Local energies for the five-state quantum Potts model on an open chain of four sites

The bonds ⟨ij⟩ are 1–2, 2–3, 3–4. Each site has one of five colours. A bond with equal colours has energy J, and each change of one site's colour has amplitude −h. Enclose the lowest eigenvalue E₀ for
  (a) J = −4; h = 1
  (b) J = −2 on 2–3 and 4 elsewhere; h = 3

Bounds are rounded outwards (lower ones down, upper ones up). Percentages come from the rounded numbers as printed.

(a) No off-diagonal element is positive, so by Perron–Frobenius some ground state is nonnegative and has every symmetry. Up to the site permutation (1 4)(2 3), and renaming the colours, the amplitudes (with their weights) are ψ₁ on AAAA (5), ψ₂ on AAAB (40), ψ₃ on AABA (40), ψ₄ on AABB (20), ψ₅ on AABC (120), ψ₆ on ABAB (20), ψ₇ on ABAC (120), ψ₈ on ABBA (20), ψ₉ on ABBC (60), ψ₁₀ on ABCA (60), ψ₁₁ on ABCD (120). The weight w counts the configurations that share an amplitude. H is symmetric for the squared norm Σ wψ², and ⟨H⟩ = Σ wψ(Hψ)/Σ wψ². On the amplitudes, H acts as
  (Hψ)₁ = −12ψ₁ − 8ψ₂ − 8ψ₃
  (Hψ)₂ = −ψ₁ − 11ψ₂ − ψ₄ − 3ψ₅ − ψ₆ − 3ψ₇ − ψ₈ − 3ψ₉
  (Hψ)₃ = −ψ₁ − 7ψ₃ − ψ₄ − 3ψ₅ − ψ₆ − 3ψ₇ − ψ₈ − 3ψ₁₀
  (Hψ)₄ = −2ψ₂ − 2ψ₃ − 8ψ₄ − 12ψ₅
  (Hψ)₅ = −ψ₂ − ψ₃ − 2ψ₄ − 8ψ₅ − 2ψ₇ − ψ₉ − ψ₁₀ − 4ψ₁₁
  (Hψ)₆ = −2ψ₂ − 2ψ₃ − 12ψ₇
  (Hψ)₇ = −ψ₂ − ψ₃ − 2ψ₅ − 2ψ₆ − 4ψ₇ − ψ₉ − ψ₁₀ − 4ψ₁₁
  (Hψ)₈ = −2ψ₂ − 2ψ₃ − 4ψ₈ − 6ψ₉ − 6ψ₁₀
  (Hψ)₉ = −2ψ₂ − 2ψ₅ − 2ψ₇ − 2ψ₈ − 8ψ₉ − 4ψ₁₁
  (Hψ)₁₀ = −2ψ₃ − 2ψ₅ − 2ψ₇ − 2ψ₈ − 4ψ₁₀ − 4ψ₁₁
  (Hψ)₁₁ = −4ψ₅ − 4ψ₇ − 2ψ₉ − 2ψ₁₀ − 4ψ₁₁
The row sums are −28, −24, −20, −24, −20, −16, −16, −20, −20, −16, −16, so E₀ ≥ −28 (Gershgorin).

For any positive ψ, the lowest level is a weighted average of the entry-by-entry ratios Hψ/ψ, as the overlap of ψ with that nonnegative ground state shows. So the least ratio is a lower bound (Barta), while ⟨H⟩ is an upper bound. ψ = (6, 4, 3, 4, 3, 2, 2, 3, 3, 2, 2) gives Hψ = (−128, −83, −57, −82, −56, −38, −38, −56, −56, −38, −38), with ratios of about −21.33, −20.75, −19, −20.5, −18.67, −19, −19, −18.67, −18.67, −19, −19. The least gives E₀ ≥ −64/3 ≥ −21.3334, and ⟨H⟩ = (−3840 − 13280 − 6840 − 6560 − 20160 − 1520 − 9120 − 3360 − 10080 − 4560 − 9120)/(180 + 640 + 360 + 320 + 1080 + 80 + 480 + 180 + 540 + 240 + 480) = −4422/229 ≤ −19.3100.

ψ = (8, 5, 3, 5, 3, 2, 2, 3, 3, 2, 2) gives Hψ = (−160, −97, −60, −92, −59, −40, −39, −58, −58, −38, −38), with ratios of about −20, −19.4, −20, −18.4, −19.67, −20, −19.5, −19.33, −19.33, −19, −19. The least gives E₀ ≥ −20, and ⟨H⟩ = (−6400 − 19400 − 7200 − 9200 − 21240 − 1600 − 9360 − 3480 − 10440 − 4560 − 9120)/(320 + 1000 + 360 + 500 + 1080 + 80 + 480 + 180 + 540 + 240 + 480) = −5100/263 ≤ −19.3916.

Hence −20 ≤ E₀ ≤ −19.3916, a gap of 8.2% of the trial energy's depth below the best unsymmetrized configuration (at −12). Numerically (uncertified) E₀ ≈ −19.4079, so the lower bound has 97% of the slack.

(b) Now
  (Hψ)₁ = 6ψ₁ − 24ψ₂ − 24ψ₃
  (Hψ)₂ = −3ψ₁ − 7ψ₂ − 3ψ₄ − 9ψ₅ − 3ψ₆ − 9ψ₇ − 3ψ₈ − 9ψ₉
  (Hψ)₃ = −3ψ₁ − 5ψ₃ − 3ψ₄ − 9ψ₅ − 3ψ₆ − 9ψ₇ − 3ψ₈ − 9ψ₁₀
  (Hψ)₄ = −6ψ₂ − 6ψ₃ + 8ψ₄ − 36ψ₅
  (Hψ)₅ = −3ψ₂ − 3ψ₃ − 6ψ₄ − 8ψ₅ − 6ψ₇ − 3ψ₉ − 3ψ₁₀ − 12ψ₁₁
  (Hψ)₆ = −6ψ₂ − 6ψ₃ − 36ψ₇
  (Hψ)₇ = −3ψ₂ − 3ψ₃ − 6ψ₅ − 6ψ₆ − 12ψ₇ − 3ψ₉ − 3ψ₁₀ − 12ψ₁₁
  (Hψ)₈ = −6ψ₂ − 6ψ₃ − 2ψ₈ − 18ψ₉ − 18ψ₁₀
  (Hψ)₉ = −6ψ₂ − 6ψ₅ − 6ψ₇ − 6ψ₈ − 14ψ₉ − 12ψ₁₁
  (Hψ)₁₀ = −6ψ₃ − 6ψ₅ − 6ψ₇ − 6ψ₈ − 12ψ₁₀ − 12ψ₁₁
  (Hψ)₁₁ = −12ψ₅ − 12ψ₇ − 6ψ₉ − 6ψ₁₀ − 12ψ₁₁
The row sums are −42, −46, −44, −40, −44, −48, −48, −50, −50, −48, −48, so E₀ ≥ −50.

ψ = (14, 16, 15, 14, 15, 17, 17, 18, 18, 17, 17) gives Hψ = (−660, −751, −705, −614, −708, −798, −798, −852, −852, −798, −798), with ratios of about −47.14, −46.94, −47, −43.86, −47.2, −46.94, −46.94, −47.33, −47.33, −46.94, −46.94. The least gives E₀ ≥ −142/3 ≥ −47.3334, and ⟨H⟩ = (−46200 − 480640 − 423000 − 171920 − 1274400 − 271320 − 1627920 − 306720 − 920160 − 813960 − 1627920)/(980 + 10240 + 9000 + 3920 + 27000 + 5780 + 34680 + 6480 + 19440 + 17340 + 34680) ≤ −46.9751.

ψ = (57, 64, 60, 53, 60, 68, 68, 73, 73, 68, 68) gives Hψ = (−2634, −3010, −2817, −2480, −2817, −3192, −3195, −3428, −3428, −3198, −3198), with ratios of about −46.21, −47.03, −46.95, −46.79, −46.95, −46.94, −46.99, −46.96, −46.96, −47.03, −47.03. The least gives E₀ ≥ −1505/32 ≥ −47.0313, and ⟨H⟩ = (−750690 − 7705600 − 6760800 − 2628800 − 20282400 − 4341120 − 26071200 − 5004880 − 15014640 − 13047840 − 26095680)/(16245 + 163840 + 144000 + 56180 + 432000 + 92480 + 554880 + 106580 + 319740 + 277440 + 554880) ≤ −46.9798.

Hence −47.0313 ≤ E₀ ≤ −46.9798, a gap of 0.11% of the trial energy's depth below the best unsymmetrized configuration (at −2). Numerically E₀ ≈ −46.9800, so the lower bound has over 99% of the slack.